The Ising ferromagnet in a field on the square–hexagon–dodecagon lattice, from its Lee–Yang zeros

The infinite square–hexagon–dodecagon lattice has sites A to L in each cell (r₁,r₂). The bonds are A–B, A–C, A–L(0,−1), B–D, B–K(1,−1), C–D, C–E, D–F, E–G, E–H, F–I, F–J, G–J(−1,0), G–K, H–I, H–K, I–L, J–L and their translates, where a bare letter means cell 0. Relative to all spins up, each bond of unlike spins has weight u = e^(−2βJ) = 2/5, and each down spin z = e^(−2βh) = 1/3. Bound p = lim (ln Z)/N per site.

Bounds, including that on the zeros' angle, are rounded outwards (lower ones down, upper ones up). Gaps come from the printed numbers.

By Lee and Yang all zeros lie at z = e^(iθ), so p is the mean of g(x) = ½ ln(4/9 + (1/3)x) over x = 2 − 2cos θ in [0, 4], and g's derivatives alternate in sign. The cluster expansion p = Σ bₖzᵏ gives cₖ = ⟨cos kθ⟩ = −k bₖ, and then ⟨x⟩ = 2 − 2c₁, ⟨x²⟩ = 6 − 8c₁ + 2c₂, and so on.

A cell has twelve sites of coordination 3, 18 bonds, no triangles and three four-rings. Expanding the density of down spins on Weitz's tree of self-avoiding walks gives:
b₁ = u³, so c₁ = −8/125
b₂ = (3/2)u⁴ − 2u⁶, so c₂ ≈ −0.06042
b₃ = 3u⁵ − 9u⁷ + (19/3)u⁹, so c₃ ≈ −0.05290
b₄ = (1/4)u⁴ + 6u⁶ − (129/4)u⁸ + 50u¹⁰ − (97/4)u¹², so c₄ ≈ −0.05871
b₅ = u⁵ + 11u⁷ − 103u⁹ + 266u¹¹ − 278u¹³ + (516/5)u¹⁵, so c₅ ≈ −0.05332
b₆ = (11/3)u⁶ + (29/2)u⁸ − 300u¹⁰ + (7027/6)u¹² − 1981u¹⁴ + (3123/2)u¹⁶ − 470u¹⁸, so c₆ ≈ −0.04820
The next cₖ are about −0.0427, −0.0448, −0.0392, −0.0363, −0.0287, −0.0243, −0.0175, −0.0138.

For k = 0, 1, …, the moments mₖ = ⟨xᵏ⟩ begin 1, 266/125, 99862/15625, then about 21.3008, 74.5138, 268.074. The means of (4 − x)xᵏ begin 234/125, 33138/15625, then about 4.26386, 10.6895, 29.9810. These means, and the rules and series below, use the unrounded cₖ.

A Gauss, Radau or Lobatto rule replaces the spectrum by a few weighted nodes with the same moments up to order K, fixing none, one or both ends of x's range as nodes. The others are the roots of a polynomial that is orthogonal under the weight which vanishes at those ends. The rule integrates a Hermite interpolant of g, whose remainder has one sign, so rules with a node at 0 give lower bounds and the others upper bounds.
K = 1: Lobatto gives (117/250) g(0) + (133/250) g(4) ≈ −0.190 + 0.153, so p ≥ −0.037.
   Gauss gives g(266/125), so p ≤ 0.072.
K = 2: Radau gives (297/1019) g(0) + (722/1019) g(3.003) ≈ −0.1182 + 0.1305, so p ≥ 0.012.
   Radau gives 0.6529 g(1.133) + (539/1553) g(4) ≈ −0.064 + 0.100, so p ≤ 0.036.
K = 3: Lobatto gives 0.20428 g(0) + 0.530223 g(2.01046) + 0.2655 g(4) ≈ −0.08283 + 0.02876 + 0.07638, so p ≥ 0.0223.
   Gauss, from the roots of 171875x² − 710500x + 413462, gives 0.4776 g(0.7007) + 0.52236 g(3.4331) ≈ −0.09280 + 0.12092, so p ≤ 0.0282.
K = 4: Radau, from the roots of x² − 5.00505x + 5.02223, gives 0.15185 g(0) + 0.42161 g(1.3888) + 0.42654 g(3.6163) ≈ −0.0616 − 0.0205 + 0.1068, so p ≥ 0.0247.
   Radau, from the roots of x² − 3.1481x + 1.2888, gives 0.37388 g(0.4837) + 0.41726 g(2.664) + 0.20886 g(4) ≈ −0.0937 + 0.0599 + 0.0601, so p ≤ 0.0263.

Gaps are relative to the last row's midpoint, p ≈ 0.0256, and some odd K are skipped.
K | p ≥ | p ≤ | gap/p
5 | 0.02534 | 0.02577 | 1.7%
6 | 0.02551 | 0.02564 | 0.51%
7 | 0.025563 | 0.025598 | 0.14%
8 | 0.025577 | 0.025588 | 0.043%
10 | 0.02558244 | 0.02558334 | 0.0035%
12 | 0.025582910 | 0.025582992 | 0.00032%
13 | 0.025582942 | 0.025582968 | 0.00010%
These rules and 14 exact moments took 0.3 s. Up to K = 1 the lower rules don't beat the trivial p ≥ 0. The cluster expansion begins with about 0.02133 + 0.003356 + 0.0006531 + 0.0001812 ≈ 0.02552. Over a range of z, until the bounds grow wide, K = 8 gives:
z | p ≥ | p ≤
1/10 | 0.006721 | 0.006722
1/4 | 0.018233 | 0.018235
1/3 | 0.025577 | 0.025588
1/2 | 0.04299 | 0.04336
3/4 | 0.074 | 0.087

The magnetization is M = ⟨(8/9)/(4/9 + (1/3)x)⟩. That function's derivatives have the opposite signs, so the K = 13 rules swap sides and give 0.93790944 ≤ M ≤ 0.93791014. The lowest node of the upper rule for p, x = 0.106, proves that zeros come within 0.328 radians of z = 1.